Is Seidl's plan optimal for two electrons with a softened Coulomb repulsion?

On a continuous line, the unit cells from x = 0 to 11 have constant densities ρ = A 0.05, B 0.05, C 0.05, D 0.05, E 0.1, F 0.15, G 0.15, H 0.2, J 0.3, K 0.4, L 0.5. Pairs at distance d repel with w = 1/√(d² + 100). V is the least mean repulsion of any plan, a joint distribution of the 2 positions with density ρ.

Bounds on V are rounded outwards (lower ones down, upper ones up), and percentages come from the printed numbers. Numbers after “at least” are rounded down, and those after “within” up, as is the constant κ.

With ∫xρ = 15.75 and ∫x²ρ ≈ 138.27, the mean d² of a pair is at most 2(138.27 − 248.06/2) ≈ 28.5, which would need a fixed centre of mass. As w is falling and convex in d², V ≥ 0.088.

The running totals of ρ are 0.05, 0.1, 0.15, 0.2, 0.3, 0.45, 0.6, 0.8, 1.1, 1.5, 2. Seidl's plan puts particles where they reach t and t + 1, for t uniform in (0, 1), moving linearly through
t | positions | repulsion, at the unrounded positions
0 | 0, 8.67 | 0.076
0.05 | 1, 8.83 | 0.079
0.1 | 2, 9 | 0.082
0.15 | 3, 9.13 | 0.085
0.2 | 4, 9.25 | 0.089
0.3 | 5, 9.5 | 0.091
0.45 | 6, 9.88 | 0.093
0.5 | 6.33, 10 | 0.094
0.6 | 7, 10.2 | 0.095
0.8 | 8, 10.6 | 0.097
1 | 8.67, 11 | 0.097
Integrating over t gives V ≤ 0.09198206. The plan would be optimal if w were convex in d, but w is concave below d ≈ 7.07. The tangent at d = 12.73 stays under w down to 0, and using it on that stretch makes w convex and gives V ≥ 0.08762133. The two differ because neighbours come within 2.34.

A plan on cell centres becomes a continuous one, with the same distances, when all particles slide together across their cells. This one gives V ≤ 0.09103:
probability | cells | d | repulsion, rounded
0.05 | AL | 10 | 0.07071
0.05 | BL | 9 | 0.07433
0.05 | CL | 8 | 0.07809
0.05 | DL | 7 | 0.08192
0.1 | EL | 6 | 0.08575
0.15 | FL | 5 | 0.08944
0.1 | GK | 3 | 0.09578
0.05 | GL | 4 | 0.09285
0.2 | HK | 2 | 0.09806
0.1 | JJ | 0 | 0.10000
0.1 | JK | 1 | 0.09950

For a lower bound, take any plan and round each coordinate up or down at random, independently and without bias, to a mesh of spacing h. That adds a variance of h²/6 on average, so if w″ ≤ κ the repulsion rises by at most κh²/6 for each pair. Here w″ peaks at d² = 150, and κ = 0.000203 suffices. Whatever the plan, each cell's weight goes equally to its ends, giving node occupations m. So for any potential u on the nodes, the rounded plan costs at least the mesh bound, Σmu + min(repulsion − Σu), minimized over all their configurations. For h = 1, with an optimal u rounded:
x = 0, 1, 2, 3, 4, 5, 6, 7, 8, 9, 10, 11: m = 0.025, 0.05, 0.05, 0.05, 0.075, 0.125, 0.15, 0.175, 0.25, 0.35, 0.45, 0.25; u = 0, 0.00362, 0.00731, 0.01107, 0.01491, 0.01873, 0.02214, 0.02507, 0.02652, 0.02701, 0.02474, 0.02105
Rounded down, Σmu is 0.044746 and the minimum is 0.045963, with particles at 4 and 11.

Finer meshes, with upper bounds from sliding plans across cells of side h (the best of which stands for V in gap/V), give
h | nodes | mesh bound | κh²/6, rounded up | V ≥ | V ≤ | gap/V | time
1 | 12 | 0.09070 | 0.00004 | 0.09066 | 0.09103 | 0.41% | 0.01 s
1/2 | 23 | 0.090833 | 0.000009 | 0.090824 | 0.090905 | 0.089% | <0.01 s
1/4 | 45 | 0.0908568 | 0.0000022 | 0.0908546 | 0.0908747 | 0.022% | 0.01 s
1/8 | 89 | 0.0908632 | 0.0000006 | 0.0908626 | 0.0908677 | 0.0056% | 0.03 s
1/16 | 177 | 0.09086481 | 0.00000014 | 0.09086467 | 0.09086592 | 0.0014% | 0.06 s
1/32 | 353 | 0.09086519 | 0.00000004 | 0.09086515 | 0.09086548 | 0.00036% | 0.2 s

In the finest mesh plan, particles can coincide, and the centre of mass has variance 0.81, against 2.2 in Seidl's. A particle's mean distance to its nearest neighbour, by its cell, is (uncertified)
cell | A | B | C | D | E | F | G | H | J | K | L
Seidl's plan | 8.25 | 7.42 | 6.56 | 5.69 | 4.88 | 4.19 | 3.55 | 2.90 | 4.26 | 4.79 | 2.83
mesh plan | 9.84 | 9.03 | 8.22 | 7.41 | 6.28 | 4.80 | 3.43 | 2.00 | 0.54 | 2.04 | 6.53

The best of these bounds are 0.09086515 ≤ V ≤ 0.09086548, so Seidl's plan is too high by at least 1.2%. Changing the range in w = 1/√(d² + s), and taking the better of the mesh h = 1/16 and the bounds from Seidl's plan:
s | V ≥ | V ≤ | Seidl's plan | which is
9 | 0.205045 | 0.205060 | 0.205060 | within 0.0074%, but not proved optimal
36 | 0.1360 | 0.1361 | 0.1377 | too high by at least 1.1%
256 | 0.059831 | 0.059832 | 0.060301 | too high by at least 0.78%
900 | 0.032882 | 0.032883 | 0.032978 | too high by at least 0.28%